Magnetization steps of spins 1/2 on a truncated octahedron

All 24 sites have spin s = 1/2. H = Σ J Sᵢ·Sⱼ over 36 bonds:
J = 4 on 1–6, 2–3, 4–5, 7–18, 8–9, 10–11, 12–13, 14–15, 16–17, 19–20, 21–22, 23–24
J = 1 on 1–2, 1–16, 2–15, 3–4, 3–12, 4–11, 5–6, 5–8, 6–7, 7–8, 9–10, 9–20, 10–21, 11–12, 13–14, 13–22, 14–23, 15–16, 17–18, 17–24, 18–19, 19–24, 20–21, 22–23
Bound the lowest energy E(S) of each total spin. With M the total Sᶻ, which M are provably the ground state's in H − hM?

Bounds on E(S) are rounded outwards (lower ones down, upper ones up). Gaps, steps and percentages come from the printed numbers.

The polarized state has E(12) = 24×0.25 + 12×1 = 18. A magnon Σ uᵢS⁻ᵢ lowers this by ε if εuᵢ = Σⱼ J sⱼ(uᵢ − uⱼ). Here Σⱼ J sⱼ is 3 on every site, which leads to ε(ε − 1)³(ε − 5)³(ε − 6)(ε² − 5ε + 2)³(ε² − 6ε + 6)²(ε² − 7ε + 8)³ = 0. The largest ε is 6. Magnons are bosons whose hard cores and SᶻSᶻ repulsion (J > 0) only raise the energy, so E(12 − k) ≥ 18 − 6k, and ε is the saturation field. A mode with this ε has u = 1 on {1,3,5,7,9,11,13,15,17,19,21,23} and −1 on {2,4,6,8,10,12,14,16,18,20,22,24}.

For S = 4, split H − 5M into solvable pieces and their symmetry images, whose minima add up to a lower bound. S(A) sums the spins on the sites A, and a ⊗ b → c gives the sizes of two spins and of their sum. M′ is a piece's own M:
  4 S₁·S₆ − 4M′ is least at 1/2 ⊗ 1/2 → 0: 4×(−0.75) − 4×0 = −3 [12 images]
  S(1,15)·S(2,16) − M′ is least at 1 ⊗ 1 → 0: −2 − 1×0 = −2 [6 images]
The pieces' fields total 4 + 1 = 5 on every site. The sum is −12×3 − 6×2 = −48, so at M = S, E(S) ≥ −48 + 5S.

A moment bound minimizes ⟨H⟩ requiring only ⟨O†O⟩ ≥ 0 for spin polynomials O of a given degree (at degree 3, scalars and vectors on connected sites), and that S² acts as S(S+1) in the moments used. From degree 2 it also uses two facts about a sector's lowest state: ⟨[H, Sᵢ·Sⱼ×Sₖ]⟩ = 0, and ⟨[O, [H, O]]⟩ ≥ 0 for O = Σ c Sᵢ·Sⱼ. At S = 4 the sizes are 12 (<0.1 s), 776 (5 s) and 1446 (9 s) moments. Certified bounds on E(S), with the pieces retuned for each S:
S | multiplets | magnons ≥ | pieces ≥ | degree 1 ≥ | degree 2 ≥ | degree 3 ≥ | trial ≤
11 | 23 | 12.000 | 12.000 | −21.001 | 11.999 | 11.999 | 12.000
10 | 252 | 6.000 | 6.000 | −26.501 | 5.734 | 6.041 | 6.160
9 | 1748 | 0.000 | 0.000 | −31.501 | −0.201 | 0.282 | 0.530
8 | 8602 | −6.000 | −6.000 | −36.001 | −5.827 | −5.233 | −4.858
7 | 31,878 | −12.000 | −12.000 | −40.001 | −11.140 | −10.476 | −9.978
6 | 92,092 | −18.000 | −18.000 | −43.501 | −16.097 | −15.426 | −14.816
5 | 211,508 | −24.000 | −23.000 | −46.501 | −20.631 | −20.045 | −19.347
4 | 389,367 | −30.000 | −28.000 | −49.001 | −24.695 | −24.251 | −23.535
3 | 572,033 | −36.000 | −33.000 | −51.001 | −28.308 | −27.961 | −27.310
2 | 653,752 | −42.000 | −36.000 | −52.501 | −31.491 | −31.191 | −30.733
1 | 534,888 | −48.000 | −39.000 | −53.501 | −34.224 | −33.991 | −33.834
0 | 208,012 | −54.000 | −42.000 | −54.001 | −36.661 | −36.655 | −36.653

Relative to the spectrum's width, about 18 + 36.653 = 54.653, the worst gaps to the trial energies are 32% for magnons (at S = 0), 10% for pieces (at S = 3), 60% for degree 1 (at S = 11), 2.3% for degree 2 (at S = 5) and 1.3% for degree 3 (at S = 4).

M = S is lowest wherever its trial energy − hS is below the lower bound − hS′ of every other spin S′. That proves these steps below saturation:
  M = 0 between h = 0 and −33.991 + 36.653 = 2.662
  M = 11 between h = 12 − 6.041 = 5.959 and 18 − 12 = 6
The widest of these, at M = 0, spans 44% of the saturation field. The table leaves M = 1, 2, 3, 4, 5, 6, 7, 8, 9 and 10 undecided. The graph is bipartite, so Lieb–Mattis gives S = 0 at h = 0 without any numerics.